Sharing out the kinetic energy in LiH₁₀¹²⁺ as a centred pentagonal prism

Nucleus 1 (charge 3) is at (0,0,0); nuclei 2–6 (charge 1) are at height z = 0.6, 0.51 from the z axis, at azimuths 0°, 72°, …, 288°; nuclei 7–11 (charge 1) are at height z = −0.6, 0.51 from the z axis, at azimuths 0°, 72°, …, 288°. They are held fixed. An electron in ℝ³, at distances r₁, …, r₁₁ from them, has H = −½Δ − 3/r₁ − 1/r₂ − … − 1/r₁₁ in atomic units. How well do fragments of fewer than 11 nuclei bound its ground energy E from below?

Bounds are rounded outwards (lower ones down, upper ones up). Gaps, and the percentages of them closed, come from the printed bounds.

The point group D₅h makes the sites within {2–11} equivalent. The distances are
site | to 1 | to 2–11
1 | – | 0.787 (×10)
2 | 0.787 | 0.5995 (×2), 0.970 (×2), 1.2, 1.34 (×2), 1.54 (×2)

If H is an average of Hamiltonians with charges on fewer sites, E is at least the average of their ground energies, since H's ground state is a trial state for each of these fragments. If each fragment's weight is shared among its images under D₅h, it's enough to match the total charges 3 on {1} and 10 on {2–11}. Single atoms do best with charge 13 each and the weights 3/13 and 10/13, which gives E ≥ −84.5. For more sites, a search with linear programs picks weights, and charges in steps of 1. Beyond pairs it skips some sets of sites, favouring the most spread out. Pairs are certified in spheroidal coordinates, larger fragments by Birman–Schwinger.

With nearest-neighbour pairs:
−½Δ − 6/r₁ − 6/r₂ (sites 0.787 apart) ≥ −26.68, weight 1/2
−½Δ − 7/r₂ − 7/r₃ (sites 0.5995 apart) ≥ −38.19, weight 1/2
The charges add up: (1/2)(6) = 3 on {1}; (1/2)(6) + (1/2)(14) = 10 on {2–11}. So E ≥ −(1/2)(26.68) − (1/2)(38.19) ≥ −32.44.

With all pairs:
−½Δ − 7/r₁ − 7/r₂ (sites 0.787 apart) ≥ −34.23, weight 3/7
−½Δ − 6/r₂ − 6/r₉ (sites 1.54 apart) ≥ −21.93, weight 1/2
−½Δ − 7/r₂ − 7/r₉ ≥ −29.06, weight 1/14
The charges add up: (3/7)(7) = 3 on {1}; (3/7)(7) + (1/2)(12) + (1/14)(14) = 10 on {2–11}. So E ≥ −(3/7)(34.23) − (1/2)(21.93) − (1/14)(29.06) ≥ −27.72.

With triples:
−½Δ − 3/r₁ − 4/r₂ − 4/r₉ (sites 0.787, 0.787, 1.54 apart) ≥ −15.77, weight 1/5
−½Δ − 4/r₁ − 5/r₂ − 5/r₉ ≥ −22.21, weight 3/5
−½Δ − 4/r₂ − 4/r₄ − 4/r₁₀ (sites 0.970, 1.54, 1.34 apart) ≥ −15.88, weight 1/5
The charges add up: (1/5)(3) + (3/5)(4) = 3 on {1}; (1/5)(8) + (3/5)(10) + (1/5)(12) = 10 on {2–11}. So E ≥ −(1/5)(15.77) − (3/5)(22.21) − (1/5)(15.88) ≥ −19.66.

With quadruples:
−½Δ − 3/r₁ − 3/r₂ − 3/r₄ − 4/r₁₀ (sites 0.787, 0.787, 0.787, 0.970, 1.54, 1.34 apart) ≥ −17.85, weight 1
Its images average to H, so E ≥ −17.85.

All 11 nuclei together, with 17 Sturmian shells each, give −17.059 ≤ E ≤ −17.045 in 2.2 s. Gaps are measured from −17.045.
fragments | site sets tried | lower | gap/(−E) | previous gap closed | added time
atoms | 2 | −84.5 | 396% | – | –
nearest-neighbour pairs | 2 | −32.44 | 90% | 77% | 0.2 s
all pairs | 6 | −27.72 | 63% | 31% | 0.3 s
triples | 7 | −19.66 | 15% | 76% | 15 s
quadruples | 7 | −17.85 | 4.7% | 69% | 20 s

By weight, the chosen pairs are 1.22 apart, against 1.06 over all 55 pairs. Searching again without one pair and its equivalents takes −27.72 to −35.25 for {1,2} and −28.09 for {2,9}. The pair bound lets each fragment choose its own state, with these uncertified moments:
state | ⟨−½Δ⟩ | ⟨1/r⟩ at 1 | ⟨1/r⟩ at 2–11
{1,2}, charges 7, 7 | 22.0 | 4.02 | 4.02
{2,9}, charges 6, 6 | 17.8 | – | 3.31
{2,9}, charges 7, 7 | 24.4 | – | 3.82
all 11 | 5.2 | 3.20 | 1.27
On average they pay 20.1 of kinetic energy for 47.8 of attraction, where the real state pays 5.2 for 22.2.